Two-sided bounds on the three lowest D° levels of charges −2, −3, +4 with masses 10, 1, ∞

Particles 1, 2 and 3 have charges −2, −3, +4 and masses 10, 1, ∞, and move in continuous space. With ħ = 1,
H = p₁²/20 + p₂²/2 − 8/r₁ − 12/r₂ + 6/r₁₂,
where r₁ and r₂ are measured from particle 3.
The D° sector has L = 2 and odd parity. It has no s orbitals, so its continuum starts at E∞ = −80, the 2p energy of the pair (1, 3). Enclose its lowest levels E₁ ≤ E₂ ≤ E₃, relative to the binding energies Bₖ = E∞ − Eₖ.

Bounds and the final ranges are rounded outwards (lower ends down, upper ends up). Gaps, shortfalls and percentages in the text come from the printed numbers, unless stated otherwise.

Dropping the repulsion. Removing the positive term 6/r₁₂ lowers every level and leaves the hydrogenic energies −320/n₁² − 72/n₂², of which those with both particles above 2p lie in the continuum. So E₁ ≥ −88.0000 (2p3d), E₂ ≥ −84.5000 (2p4d), E₃ ≥ −82.8800 (2p5d) and E₄ ≥ −82.0000 (2p6d). Particle 1's orbital is named first, and the two are coupled to L = 2. The radial functions begin 2p ∝ r₁ exp(−40r₁), 3d ∝ r₂² exp(−4r₂), 4d ∝ r₂²(1 − r₂) exp(−3r₂), 5d ∝ r₂²(1 − 1.6r₂ + 0.549r₂²) exp(−2.4r₂) and 6d ∝ r₂²(1 − 2r₂ + (8/7)r₂² − (4/21)r₂³) exp(−2r₂).

Bazley's projection. Part of the repulsion can be put back: summed over the lowest j of these states, Cauchy–Schwarz gives 1/r₁₂ ≥ Σ |m⟩(D⁻¹)ₘₙ⟨n| with Dₘₙ = ⟨m|r₁₂|n⟩. For 2p3d, 2p4d, 2p5d and 2p6d,
D ≈ [0.878, −0.281, −0.110, −0.0646; −0.281, 1.75, −0.514, −0.202; −0.110, −0.514, 2.88, −0.792; −0.0646, −0.202, −0.792, 4.25],
6D⁻¹ ≈ [7.38, 1.40, 0.612, 0.293; 1.40, 3.95, 0.860, 0.369; 0.612, 0.860, 2.40, 0.497; 0.293, 0.369, 0.497, 1.53],
whose diagonal keeps 92%, 88%, 84% and 77% of their mean repulsions 7.98, 4.49, 2.87 and 2.00. Adding such a matrix, unrounded, to the j energies and diagonalizing gives the bounds below, for some of the j tried. States left out keep their energies, and are named in brackets where they set a bound.
j | up to | E₁ ≥ | E₂ ≥ | E₃ ≥ | E₄ ≥
1 | 2p3d | −84.5000 (2p4d) | −82.8800 (2p5d) | −82.0000 (2p6d) | −81.4694 (2p7d)
2 | 2p4d | −82.8800 (2p5d) | −82.0000 (2p6d) | −81.9987 | −81.4694 (2p7d)
3 | 2p5d | −82.0084 | −82.0000 (2p6d) | −81.4694 (2p7d) | −81.1250 (2p8d)
4 | 2p6d | −82.0084 | −81.4694 (2p7d) | −81.1288 | −81.1250 (2p8d)
5 | 2p7d | −82.0084 | −81.1289 | −81.1250 (2p8d) | −80.8889 (2p9d)
6 | 2p8d | −82.0084 | −81.1289 | −80.8889 (2p9d) | −80.7221
7 | 2p9d | −82.0084 | −81.1289 | −80.7221 | −80.7200 (2p10d)
8 | 2p10d | −82.0084 | −81.1289 | −80.7221 | −80.5951 (2p11d)
9 | 2p11d | −82.0084 | −81.1289 | −80.7221 | −80.5013
14 | 2p16d | −82.0084 | −81.1289 | −80.7221 | −80.5013

Temple and Lehmann. Take the bound on E₄, rounded down, as ρ = −80.502. No level lies between E₃ and ρ, so (H − E₃)(H + 80.502) ≥ 0. Any ψ with ⟨H⟩ < −80.502 and variance σ² then gives E₃ ≥ ⟨H⟩ − σ²/(−80.502 − ⟨H⟩). Temple's bound uses the third Rayleigh–Ritz function, and Lehmann's the function that maximizes the right-hand side, among
ψ = [Aw₂P(Ω) + Aw₁P(Ω − 2)] exp(−40r₁ − 1.2r₂) + [Aw₂P(Ω − 1) + Aw₁P(Ω − 2)] exp(−40r₁ − 4.9r₂) + [Aw₂P(Ω − 2) + Aw₁P(Ω − 3)] exp(−40r₁ − 20r₂),
where wⱼ = xⱼ + iyⱼ, A = w₁z₂ − z₁w₂, and each P(n) is any polynomial of degree n in r₁, r₂, r₁₂ (absent for n < 0). For φ = Aw₂ exp(−40r₁ − 1.2r₂), with θᵢ the angle at particle i,
Hφ/φ ≈ −80.72 − 8.4/r₂ + 6/r₁₂,
[H, r₁₂]φ/φ ≈ −3.2/r₁₂ + 4 cos θ₁ + 1.2 cos θ₂ + w₁/(w₂r₁₂),
so a factor 1 + 2.73r₁₂ cancels φ's pole at r₁₂ = 0. The table gives the Ritz upper bound, that function's variance, the two lower bounds, and the gap from Lehmann to Ritz.
Ω | terms | Ritz | σ² | Temple | Lehmann | gap/B₃ | seconds
1 | 5 | −76.86 | 41.3 | – | – | – | 0.02
2 | 17 | −80.7207 | 9.67e-4 | −80.7252 | −80.7246 | 0.0054 | 0.1
3 | 43 | −80.720747 | 9.57e-5 | −80.72119 | −80.72106 | 4.3e-4 | 0.2
4 | 89 | −80.720748 | 4.70e-6 | −80.720770 | −80.720766 | 2.5e-5 | 0.5
5 | 161 | −80.720748099 | 5.91e-7 | −80.7207509 | −80.7207499 | 2.5e-6 | 2
6 | 265 | −80.720748101 | 4.81e-8 | −80.72074833 | −80.72074826 | 2.2e-7 | 4
Up to Ω = 1 the Ritz value exceeds −80.502, so no lower bound is given. Interval arithmetic certifies −80.72074826 ≤ E₃ ≤ −80.720748101, and the upper bound gives the scale B₃ ≈ 0.7207.

A certificate of 10 terms:
ψ = (1 − 0.799r₂ + 0.137r₂² − 0.00143r₂r₁₂ + 0.000324r₂²r₁₂) Aw₂ exp(−40r₁ − 1.2r₂) + (−0.763r₂ + 0.831r₁₂ − 7.92r₁r₂ + 7.89r₁r₁₂) Aw₂ exp(−40r₁ − 4.9r₂) + (−0.878r₁) Aw₁ exp(−40r₁ − 4.9r₂)
has ⟨H⟩ ≈ −80.720738 and σ² ≈ 1.70e-4. Subtracting 1.70e-4/0.218738 gives E₃ ≥ −80.72152, which is 0.0011 B₃ short of the upper bound. Refitting without each term in turn, with unrounded coefficients, multiplies the shortfall by 410, 450, 500, 1.5, 1.4, 3.9, 6.6, 4.0, 4.0, 1.7.

Where the slack in E₃ is. By quadrature, each range of the larger distance holds these shares of the Ritz function's probability and variance:
max(r₁, r₂) | probability at Ω = 4 | σ² at Ω = 2 | σ² at Ω = 4
below 0.03 | < 0.1% | < 0.1% | 0.1%
0.03 to 0.4 | < 0.1% | 17.1% | 46.6%
0.4 to 6 | 47.9% | 82.7% | 46.4%
6 to 10 | 51.1% | 0.2% | 6.1%
above 10 | 1.0% | < 0.1% | 0.8%

Level 2. The lower bound on E₃, rounded down, now serves as ρ = −80.721, with
ψ = [Aw₂P(Ω) + Aw₁P(Ω − 2)] exp(−40r₁ − 2r₂) + [Aw₂P(Ω − 1) + Aw₁P(Ω − 2)] exp(−40r₁ − 4.3r₂) + [Aw₂P(Ω − 2) + Aw₁P(Ω − 3)] exp(−40r₁ − 9.2r₂). Its first term has Hφ/φ ≈ −82 − 6/r₂ + 6/r₁₂.
Ω | terms | Ritz | σ² | Temple | Lehmann | gap/B₂ | seconds
1 | 5 | −80.958 | 0.590 | −83.5 | −82.1 | 1.0 | 0.02
2 | 17 | −81.117 | 0.0749 | −81.31 | −81.139 | 0.020 | 0.1
3 | 43 | −81.12619 | 0.00416 | −81.137 | −81.12662 | 3.8e-4 | 0.2
4 | 89 | −81.126450 | 1.07e-4 | −81.12672 | −81.126463 | 1.2e-5 | 0.5
5 | 161 | −81.12645431 | 1.92e-6 | −81.1264591 | −81.12645497 | 5.9e-7 | 1
6 | 265 | −81.126454364 | 5.47e-8 | −81.12645450 | −81.126454443 | 7.0e-8 | 4
At Ω = 2, by the unrounded values, Lehmann gives up about 0.0084 in ⟨H⟩ to cut σ² from 0.0749 to 0.0114. So −81.126454443 ≤ E₂ ≤ −81.126454364, and the upper bound gives the scale B₂ ≈ 1.126.

A certificate of 9 terms:
ψ = (1 − 0.689r₂ + 0.291r₂² − 0.0973r₂³) Aw₂ exp(−40r₁ − 2r₂) + (−0.497 − 0.839r₂ + 0.257r₁₂ − 3.05r₁r₂ + 3.04r₁r₁₂) Aw₂ exp(−40r₁ − 4.3r₂)
has ⟨H⟩ ≈ −81.12337 and σ² ≈ 0.00241. Subtracting 0.00241/0.40237 gives E₂ ≥ −81.1294, which is 0.0026 B₂ short of the upper bound. Refitted without each term in turn, the shortfall grows by factors of 2.9, 1.6, 1.6, 4.3, 1.5, 1.6, 2.5, 2.3, 2.3. With so few terms the bound is still weaker than Bazley's −81.1289.

Lehmann's bound on E₂ at Ω = 4, with other proved values of ρ, each rounded down, and its shortfall from the upper bound −81.126454364:
level that ρ bounds, and how | ρ | E₂ ≥ | shortfall/B₂
E₃, Bazley, j = 5 | −81.125 | −81.1339 | 0.0066
E₃, Bazley, j = 14 | −80.723 | −81.126464 | 8.6e-6
E₃, as above | −80.721 | −81.126463 | 7.7e-6

Level 1. The lower bound on E₂, rounded down, now serves as ρ = −81.127, with
ψ = [Aw₂P(Ω) + Aw₁P(Ω − 2)] exp(−40r₁ − 2.6r₂) + [Aw₂P(Ω − 1) + Aw₁P(Ω − 2)] exp(−40r₁ − 6.4r₂) + [Aw₂P(Ω − 2) + Aw₁P(Ω − 3)] exp(−40r₁ − 16r₂). Its first term has Hφ/φ ≈ −83.38 − 4.2/r₂ + 6/r₁₂.
Ω | terms | Ritz | σ² | Temple | Lehmann | gap/B₁ | seconds
0 | 1 | −81.82 | 0.533 | −82.59 | −82.59 | 0.38 | 0.02
1 | 5 | −81.993 | 0.0815 | −82.088 | −82.026 | 0.016 | 0.03
2 | 17 | −82.0031 | 0.00660 | −82.0107 | −82.0046 | 7.5e-4 | 0.2
3 | 43 | −82.003408 | 2.02e-4 | −82.00364 | −82.003456 | 2.4e-5 | 0.4
4 | 89 | −82.00341268 | 4.36e-6 | −82.0034177 | −82.0034146 | 9.6e-7 | 0.8
5 | 161 | −82.003412737 | 1.88e-7 | −82.00341296 | −82.00341289 | 7.6e-8 | 2
At Ω = 2, by the unrounded values, Lehmann gives up about 0.0010 in ⟨H⟩ to cut σ² from 0.00660 to 0.00213. So −82.00341289 ≤ E₁ ≤ −82.003412737, and the upper bound gives the scale B₁ ≈ 2.003.

A certificate of 8 terms:
ψ = (1 + 0.66r₂ + 0.095r₁₂ − 0.63r₁r₂ + 0.63r₁r₁₂ + 0.12r₂³) Aw₂ exp(−40r₁ − 2.6r₂) + (−24r₁r₂ + 24r₁r₁₂) Aw₂ exp(−40r₁ − 6.4r₂)
has ⟨H⟩ ≈ −82.00305 and σ² ≈ 0.00265. Subtracting 0.00265/0.87605 gives E₁ ≥ −82.0061, which is 0.0013 B₁ short of the upper bound. Refitted without each term in turn, the shortfall grows by factors of 53, 14, 2.0, 1.2, 1.2, 5.8, 3.2, 3.3.

What mattered for E₁. With the space at Ω = 4 restricted in one way at a time, the unrounded bounds lie this far from the unrounded Ritz value at Ω = 5, in units of B₁:
restriction | terms | Ritz above | Lehmann below
full space | 89 | 2.5e-8 | 9.1e-7
without exp(−40r₁ − 6.4r₂) | 59 | 1.7e-6 | 1.3e-4
without exp(−40r₁ − 16r₂) | 75 | 5.0e-8 | 1.3e-6
no r₁₂ in P | 46 | 1.5e-4 | 0.0056
even powers of r₁₂ in P | 59 | 9.9e-7 | 1.9e-4
P linear in r₁₂ | 72 | 1.0e-7 | 1.3e-5
P quadratic in r₁₂ | 84 | 2.5e-8 | 9.7e-7
only the factor Aw₂ | 65 | 4.3e-6 | 2.7e-4
exact cusps for each factor and exponential | 52 | 5.1e-7 | 2.9e-5

Bazley's slack. At j = 14, with an eigenvector of about 0.729 2p4d − 0.670 2p3d − 0.14 2p5d − 0.0015 2p6d + …, the bound E₁ ≥ −82.0084 falls short of the best upper bound by 0.0025 B₁. By the unrounded bounds, adding the single state 3p3d recovers 0.19% of the shortfall, 3d3p 5.2%, 3d4p 0.42%, 3d4f 20% and 4p3d 0.018%. Adding 3p4d recovers under 0.001%. These gains needn't add, and these states together recover 26%.

What follows. Far out, particle 2 feels −6/r, so B = 18/ν² defines an effective quantum number ν. The last 3 columns show how far each lower bound falls short of the best upper one, divided by that level's scale.
k | Bₖ | ν | no repulsion | Bazley | Lehmann
1 | 2.003412737 to 2.003412890 | 2.9974 to 2.9975 | 3.0 | 0.0025 | 7.6e-8
2 | 1.126454364 to 1.126454443 | 3.9974 to 3.9975 | 3.0 | 0.0022 | 7.0e-8
3 | 0.720748101 to 0.720748260 | 4.9974 to 4.9975 | 3.0 | 0.0019 | 2.2e-7